Choosing moments to bound the energy of an acyclic C₁₃H₁₅ radical in the extended Hubbard model

The molecule is C₁₃H₁₅, with the SMILES [CH2]C(C=C)=CC(C=C)=CC(=C)C=C. Its 13 carbons, numbered in that order, have one π orbital each, and the 12 bonds are 1–2–3–4, 5–6–7–8, 9–10–11, 12–13, 2–5, 6–9 and 10–12. The Hamiltonian is H = −t Σ hᵢⱼ + U Σ nᵢ↑nᵢ↓ + V Σ (nᵢ − 1)(nⱼ − 1), where hᵢⱼ = Σσ (c†ᵢσ cⱼσ + h.c.) hops along a bond. Here t = 1, U = 6 and V = 1.5 on the bonds, so energies are in units of t.

E₀ is the lowest energy of this finite lattice model with 13 π electrons. Which of nine families of constraints raise a lower bound on it most cheaply?

Bounds are rounded outwards (lower ones down, upper ones up). Unless stated otherwise, gaps and percentages come from the printed numbers.

The Hückel levels are ±2.165, ±1.848, ±1.528, ±0.854, ±0.765, ±0.501 and 0, so 13 free electrons leave an open shell, with one in the orbital at 0, at a total of −15.32. With the interaction, the best determinant found gives E₀ ≤ −4.958, and a matrix-product state of bond dimension 200 gives E₀ ≤ −6.273. Their difference, 1.315, serves as the correlation energy.

A ground state chosen with total Sᶻ = ½ makes the matrix ⟨A†B⟩ positive semidefinite for A, B in any list of operators, and has ⟨A†(Σnᵢ − 13)⟩ = ⟨A†(Sᶻ − ½)⟩ = 0, so the least ⟨H⟩ under these conditions is a lower bound. The first list has 1, cᵢσ, nᵢ, nᵢ↑nᵢ↓, cᵢ↑cᵢ↓, the spins Sᵢ and their adjoints. Averaging over particle–hole conjugation and the symmetry (1↔11, 2↔10, 3↔12, 4↔13, 5↔9) leaves 355 unknown moments, and the bound is −15.321, which up to rounding is no better than dropping the interaction. No state has the optimal moments found. They make atom 3 empty, single and double with probabilities p₀ = 0.000, p₁ = 1.000 and p₂ = 0.000, for which Cauchy–Schwarz limits √(⟨h₂₃⟩² + ⟨h₃₄⟩²) to √(8p₁)(√p₀ + √p₂) = 0.00, yet they have √(0.795² + 1.831²) = 2.00.

At atom 2 the equations of motion are
  [c₂↑, H] = −c₁↑ − c₃↑ − c₅↑ + 6n₂↓c₂↑ + φc₂↑,
  [n₂↓c₂↑, H] = 6n₂↓c₂↑ + φn₂↓c₂↑ − (n₂↓c₁↑ − S⁻₂c₁↓ + c†₁↓c₂↑c₂↓) − (n₂↓c₃↑ − S⁻₂c₃↓ + c†₃↓c₂↑c₂↓) − (n₂↓c₅↑ − S⁻₂c₅↓ + c†₅↓c₂↑c₂↓),
where φ = 1.5(n₁ − 1) + 1.5(n₃ − 1) + 1.5(n₅ − 1) is the potential of the other atoms.
They suggest some of these nine candidates, each taken together with adjoints, spin-rotated images and i ↔ j:
- Hubbard operators: nᵢ↓cᵢ↑ on the 13 atoms
- bond hops: c†ᵢσ cⱼσ′ on the 12 bonds
- spin-dressed electrons: Sᶻᵢcⱼ↑ + S⁻ᵢcⱼ↓ on the 12 bonds
- pair-dressed holes: c†ⱼ↓cᵢ↑cᵢ↓ on the 12 bonds
- assisted hops: Σσ (nᵢ,−σ − ½)c†ᵢσ cⱼσ on the 12 bonds
- distant charge dressings: nᵢcₖ↑ on the 14 pairs i, k two bonds apart
- two-site density matrices: ρ ⪰ 0 on the 12 bonds
- three-site density matrices: ρ ⪰ 0 on the 14 connected triples
- stationarity conditions: ⟨[H, A†B]⟩ = 0, true of any eigenstate, for A and B of the form cᵢ↑ or nᵢ↓cᵢ↑

Each round tries every candidate left. The table gives the share of the remaining gap that it closes, and in brackets the moments that it adds. Of those that close at least 2% and a third of the round's largest share, the best per added moment is kept. A row ends when its family is kept. We stop after six rounds. Figures for sets whose bounds aren't printed use unrounded values.

candidate | round 1 | round 2 | round 3 | round 4 | round 5 | round 6
Hubbard operators | 69% (124) | 58% (103)
bond hops | 90% (482) | 84% (468) | 63% (468)
spin-dressed electrons | 0% (302) | 29% (281) | 41% (415) | 41% (377)
pair-dressed holes | 46% (273) | 15% (259) | 6% (393) | 4% (377) | 10% (607) | 5% (524)
assisted hops | 51% (418) | 48% (397) | 31% (397) | 23% (627) | 25% (619) | 18% (528)
distant charge dressings | 3% (356) | 6% (356) | 36% (479) | 2% (450) | 13% (754) | 8% (701)
two-site density matrices | 40% (21)
three-site density matrices | 81% (699) | 69% (678) | 58% (655) | 37% (563) | 42% (502)
stationarity conditions | 0% (157) | 0% (157) | 0% (157) | 0.2% (150) | 0.3% (150) | 3% (129)

round | added | moments | largest block | seconds for the kept set | E₀ ≥ | gap/correlation energy
1 | two-site density matrices | 376 | 16 | 0.4 | −11.675 | 411%
2 | Hubbard operators | 479 | 16 | 0.5 | −8.561 | 174%
3 | bond hops | 947 | 30 | 1.5 | −7.122 | 65%
4 | spin-dressed electrons | 1324 | 30 | 2.5 | −6.771 | 38%
5 | three-site density matrices | 1826 | 30 | 5.5 | −6.560 | 22%
6 | assisted hops | 2354 | 44 | 13 | −6.509 | 18%

The spin-dressed electrons work together with the two-site density matrices: they raise the bound by under 0.001 in round 1, but by 1.579 in round 2. Once the bond hops are in, the gain from three-site density matrices falls from 1.333 to 0.316. Leaving one family out of the final set multiplies its gap by 1.00 (two-site density matrices), 1.08 (Hubbard operators), 1.58 (bond hops), 1.80 (spin-dressed electrons), 1.58 (three-site density matrices) and 1.22 (assisted hops).

Here are some uncertified moments of the optima found, beside the symmetry-averaged trial state's. Some spin correlations are left out.

moment | round 1 | round 2 | round 6 | trial state
⟨n₁↑n₁↓⟩ | 0.044 | 0.046 | 0.051 | 0.053
⟨n₂↑n₂↓⟩ | 0.055 | 0.118 | 0.106 | 0.102
⟨n₃↑n₃↓⟩ | 0.061 | 0.112 | 0.085 | 0.082
⟨n₄↑n₄↓⟩ | 0.061 | 0.087 | 0.064 | 0.062
⟨n₅↑n₅↓⟩ | 0.049 | 0.118 | 0.081 | 0.076
⟨n₆↑n₆↓⟩ | 0.052 | 0.118 | 0.105 | 0.102
⟨n₇↑n₇↓⟩ | 0.062 | 0.110 | 0.086 | 0.083
⟨h₁₂⟩ | 1.070 | 1.012 | 0.987 | 1.058
⟨h₂₃⟩ | 1.247 | 0.800 | 0.620 | 0.571
⟨h₂₅⟩ | 1.081 | 1.022 | 0.863 | 0.736
⟨h₃₄⟩ | 1.305 | 1.429 | 1.242 | 1.248
⟨h₅₆⟩ | 1.071 | 1.000 | 0.922 | 0.876
⟨h₆₇⟩ | 1.212 | 0.795 | 0.629 | 0.588
⟨h₇₈⟩ | 1.319 | 1.427 | 1.237 | 1.240
⟨S₁·S₂⟩ | – | – | −0.399 | −0.454
⟨S₂·S₃⟩ | – | – | −0.166 | −0.145
⟨S₂·S₅⟩ | – | – | −0.310 | −0.241
⟨S₃·S₄⟩ | – | – | −0.571 | −0.585
⟨S₅·S₆⟩ | – | – | −0.343 | −0.325
⟨S₆·S₇⟩ | – | – | −0.170 | −0.153

With the multipliers checked in interval arithmetic, the families kept give −6.509 ≤ E₀ ≤ −6.273. For other values of V, here is the bracket with the first list and Hubbard operators, and the share of it that one more family closes.

V | 0 | 0.75 | 3 | 6
E₀ ≤ | −5.094 | −5.626 | −8.230 | −32.119
E₀ ≥ | −6.194 | −7.401 | −14.924 | −38.245
bond hops | 10% | 48% | 83% | 64%
spin-dressed electrons | 58% | 35% | 4% | 3%
pair-dressed holes | 6% | 4% | 1% | 5%
assisted hops | 0% | 3% | 6% | 5%
distant charge dressings | 2% | 30% | 62% | 61%
two-site density matrices | 0.5% | 14% | 18% | 22%
three-site density matrices | 38% | 56% | 70% | 84%
stationarity conditions | 1% | 0% | 0% | 0%